Electron capture from He⁺ (n = 3) into Al¹²⁺ (n = 14)

An electron in ℝ³ has H = −½Δ − 13/r_A − 2/r_B in atomic units, with A and B fixed R apart. In ξ = (r_A+r_B)/R and η = (r_B−r_A)/R, the level 15tπ of AlHe¹⁴⁺ has axial angular momentum m = 1, no node in ξ and 13 nodes in η, and 16uπ has one more in η (the names are those of the united atom). How close do their energies E come for 40 ≤ R ≤ 60?

Bounds are rounded outwards (lower ones down, upper ones up). Percentages and the tables' bounds on the gap come from the printed numbers.

A's n = 14 parabolic state with n₁ = 0, n₂ = 12 has E ≈ −0.4311 − 2/R − 504/(13R²) − 775.9/R³, and B's n = 3 state with n₂ = 1 has E ≈ −2/9 − 13/R − 117/(4R²) + 117/(4R³). To order 1/R these uncertified curves meet at 11/(737/3528) = 52.7, and with all their terms at 50.2. Their combinations have 12 + 1 = 13 or 14 nodes in η.

With E = −2p²/R², 2r_Ar_B(H−E) is the sum of X = −∂(ξ²−1)∂ + 1/(ξ²−1) + p²(ξ²−1) − 15Rξ on ξ > 1 and Y = −∂(1−η²)∂ + 1/(1−η²) + p²(1−η²) − 11Rη on |η| < 1. Both levels use X's lowest eigenvalue α, with Y's 14th or 15th β. Those never coincide, so 15tπ and 16uπ can't cross. As α + β grows with p and vanishes at a level, the level is above a trial energy exactly when α + β > 0 there. On Laguerre and Legendre series, X and Y are diagonal plus a sum of squares. Dropping the squares beyond a cut gives exact floors under α and β, and zeroing the coefficients beyond it gives ceilings.
At R = 49.25 and p = 24.62, 15tπ has α ≤ −673.2 and β ≤ 673.0, so α + β ≤ −0.2, and 16uπ has α ≥ −673.25 and β ≥ 673.31, so α + β ≥ 0.06. In Y, 606.1(1−η²) − 541.8η crests at η = −0.45 with the value 727.2, 54.2 above 15tπ's β ≈ 673.0, so the electron has to tunnel from B to A.

At 49.25, cuts at N Laguerre and L Legendre terms give:
N | L | 15tπ | 16uπ | apart by at least | time
3 | 29 | [−0.765, −0.499] | [−0.727, −0.464] | overlap | 30 ms
3 | 32 | [−0.658, −0.499] | [−0.571, −0.485] | overlap | 30 ms
3 | 35 | [−0.511, −0.499] | [−0.505, −0.497] | overlap | 30 ms
4 | 38 | [−0.50058, −0.50009] | [−0.49985, −0.49961] | 0.00024 | 40 ms
4 | 41 | [−0.500192, −0.500162] | [−0.499719, −0.499688] | 0.000443 | 40 ms
5 | 45 | [−0.500165, −0.500164] | [−0.499691, −0.499690] | 0.000473 | 40 ms

From 40 to 60 the two trade places. The last column has each one's probability (uncertified) of being on B's side of the crest in Y's potential.
R | 15tπ | 16uπ | gap ≤ | on B
40 | [−0.571, −0.570] | [−0.536, −0.535] | 0.036 | 0.95, 0.12
49 | [−0.50149, −0.50148] | [−0.50052, −0.50051] | 0.00098 | 0.92, 0.08
49.15 | [−0.50065, −0.50064] | [−0.50007, −0.50006] | 0.00059 | 0.76, 0.24
49.25 | [−0.5001644, −0.5001643] | [−0.4996902, −0.4996901] | 0.000475 | 0.44, 0.56
49.35 | [−0.49981, −0.49980] | [−0.49920, −0.49919] | 0.00062 | 0.17, 0.83
49.5 | [−0.4994, −0.4993] | [−0.4984, −0.4983] | 0.0011 | 0.05, 0.95
60 | [−0.481, −0.480] | [−0.448, −0.447] | 0.034 | <0.01, >0.99

A table says nothing between its rows, but the product RE falls as R grows, by the virial theorem. So on a stretch [x, y] the gap is at least (y × 16uπ's floor at y − x × 15tπ's ceiling at x)/y. For instance,
on [56.1, 60], (56.1×0.486 − 60×0.448)/60 ≥ 0.00641;
on [53.7, 56.1], (53.7×0.49 − 56.1×0.465)/56.1 ≥ 0.00403;
on [52.2, 53.7], (52.2×0.493 − 53.7×0.476)/53.7 ≥ 0.00322;
on [49.254, 49.277], (49.254×0.50014 − 49.277×0.49957)/49.277 ≥ 0.000336;
on [49.231, 49.254], (49.231×0.50024 − 49.254×0.49968)/49.254 ≥ 0.000326;
on [49.207, 49.231], (49.207×0.50035 − 49.231×0.49978)/49.231 ≥ 0.000326;
on [40.8, 44.1], (40.8×0.562 − 44.1×0.517)/44.1 ≥ 0.00294;
on [40, 40.8], (40×0.57 − 40.8×0.532)/40.8 ≥ 0.0268.
30 stretches prove a gap of at least 0.000300, 51 stretches (2.6 s) prove 0.000440, and 89 stretches (4.5 s) prove 0.000465. So the least gap is in [0.000465, 0.000475], which fixes it to 2.2%; its top end is 0.21% of He⁺'s n = 3 binding energy.

The slopes of the two series differ by 11/R² − 19.0/R³ − 2415/R⁴ = 0.00396 at R = 49.3. With that, Landau–Zener theory (no bound) gives even odds of capture in one passage at the radial speed π(0.000475)²/(2 ln 2 × 0.00396) = 0.00013.